Weighted Anderson clusters for a spin-½ Heisenberg strip with four sites, one triangle, one square and one pendant spin per cell

Each cell n ∈ ℤ has spins aₙ, bₙ, cₙ and dₙ of length ½ (ħ = 1), and

H = Σₙ [aₙ·bₙ + aₙ·cₙ + aₙ·aₙ₊₁ + bₙ·cₙ + cₙ·dₙ + cₙ·cₙ₊₁].

Bound the ground-state energy per cell, e, by sharing each coupling among its copies in a finite cluster, equally and then optimally.

Gaps come from the printed, rounded bounds.

If the translates of K add up to H, then e is at least K's lowest level. All bounds are verified and rounded outwards. On the consecutive sites a₁, b₁, c₁, d₁, a₂, b₂, c₂ (written a₁…c₂), equal shares give

K = (1/2) (a₁·b₁ + a₂·b₂ + a₁·c₁ + a₂·c₂ + b₁·c₁ + b₂·c₂) + a₁·a₂ + c₁·d₁ + c₁·c₂.

The sectors of K begin at −2.168 for total spin ½ (14 multiplets), −1.883 for 3/2 (14), −0.552 for 5/2 (6) and 1.5 for 7/2 (1). So e ≥ −2.168.

The lowest multiplet has ⟨a₁·b₁⟩ = −0.20 and ⟨a₂·b₂⟩ = −0.10; ⟨a₁·c₁⟩ = −0.045 and ⟨a₂·c₂⟩ = −0.007; ⟨b₁·c₁⟩ = −0.19 and ⟨b₂·c₂⟩ = −0.54. To first order, moving part of a positive coupling to a copy with a higher mean raises the level, though the joint optimum need not follow this for every copy. Optimizing and rounding gives

K = 0.75 a₁·b₁ + 0.25 a₂·b₂ + 0.75 a₁·c₁ + 0.25 a₂·c₂ + a₁·a₂ + b₁·c₁ + c₁·d₁ + c₁·c₂.

The sectors of K begin at −2.1122 for total spin ½, −2.076 for 3/2, −0.891 for 5/2 and 1.5 for 7/2. So e ≥ −2.113. This cluster's −2.112 in the table below uses the shares before rounding.

Matrix-product states of bond dimension χ give e ≤ −1.513 (χ = 2), −1.693 (χ = 4), −1.73299 (χ = 8), −1.762 (χ = 16), −1.765 (χ = 32) and −1.766 (χ = 48). For 11 of the 26 clusters tried, picked by their results, the table has the lower bound with equal shares, that level's total spin, and the bound with optimized shares. A gap is the distance to −1.766 as a fraction of |e| ≈ 1.766.

cluster | spins | states | equal shares | total spin | gap | optimized | gap | time
a₁…c₂ | 7 | 128 | −2.168 | ½ | 23% | −2.112 | 20% | 0.03 s
a₁…d₂ | 8 | 256 | −2.111 | 0 | 20% | −2.111 | 20% | 0.01 s
a₁…a₃ | 9 | 512 | −1.984 | ½ | 12% | −1.941 | 9.9% | 0.06 s
d₁…a₄ | 10 | 1024 | −1.984 | degenerate | 12% | −1.941 | 9.9% | 0.1 s
a₁…c₃ | 11 | 2048 | −1.936 | ½ | 9.6% | −1.833 | 3.8% | 0.2 s
b₁…d₃ | 11 | 2048 | −2.063 | ½ | 17% | −2.005 | 14% | 0.2 s
c₁…a₄ | 11 | 2048 | −1.939 | ½ | 9.8% | −1.842 | 4.3% | 0.2 s
d₁…b₄ | 11 | 2048 | −2.031 | ½ | 15% | −1.941 | 9.9% | 0.2 s
a₁…d₃ | 12 | 4096 | −1.907 | 0 | 8.0% | −1.829 | 3.6% | 0.4 s
a₁…a₄ | 13 | 8192 | −1.888 | ½ | 6.9% | −1.821 | 3.1% | 0.8 s
a₁…b₄ | 14 | 16384 | −1.904 | 0 | 7.8% | −1.821 | 3.1% | 4 s

So −1.821 ≤ e ≤ −1.766. The lower bound comes from the row a₁…b₄, whose shares are listed below. Optimized, a₁…c₃ already beats the −1.888 of 13 spins with equal shares. The cluster b₁…d₃, which cuts a₁·b₁, a₁·c₁, a₁·a₂, c₀·c₁ on the left and a₃·a₄, c₃·c₄ on the right, leaves an optimized gap of 0.239, which is 3.6 times the 0.067 of a₁…c₃, which cuts a₀·a₁, c₀·c₁ on the left and a₃·a₄, c₃·d₃, c₃·c₄ on the right.

On a₁…b₄, the rounded shares below, listed from left to right, prove e ≥ −1.821. At the optimum, some state of the lowest level gives all copies of a term one mean. The means are uncertified.

term | copies' means at equal shares | new shares | common mean at the optimum | trial state
aₙ·bₙ | −0.43, −0.24, −0.39, −0.59 | 0.08, 0.62, 0.29, 0.01 | −0.423 | −0.497
aₙ·cₙ | −0.03, −0.05, −0.01 | 0.12, 0.64, 0.24 | −0.009 | 0.005
aₙ·aₙ₊₁ | −0.47, −0.35, −0.36 | 0.33, 0.49, 0.18 | −0.368 | −0.302
bₙ·cₙ | −0.18, −0.26, −0.21 | 0.08, 0.74, 0.18 | −0.190 | −0.153
cₙ·dₙ | −0.57, −0.45, −0.57 | 0.06, 0.85, 0.09 | −0.554 | −0.599
cₙ·cₙ₊₁ | −0.32, −0.31 | 0.49, 0.51 | −0.277 | −0.221

Periodic rings have the uncertified energies per cell −1.6882 for 3 cells (above [−1.821, −1.766]) and −1.7935 for 4 (inside).

With coupling J on cₙ·cₙ₊₁, the cluster a₁…c₂ has these rounded best shares. The upper bounds use χ ≤ 16.

J | equal-share bound | shares of aₙ·bₙ | aₙ·cₙ | bₙ·cₙ | e ≥ | e ≤
0.25 | −1.995 | 0.7, 0.3 | 0.7, 0.3 | 0.9, 0.1 | −1.873 | −1.657
0.5 | −2.027 | 0.75, 0.25 | 0.75, 0.25 | 1, 0 | −1.933 | −1.679
1.5 | −2.404 | 0.5, 0.5 | 0.75, 0.25 | 1, 0 | −2.378 | −1.888
2 | −2.700 | 0.5, 0.5 | 1, 0 | 1, 0 | −2.687 | −2.048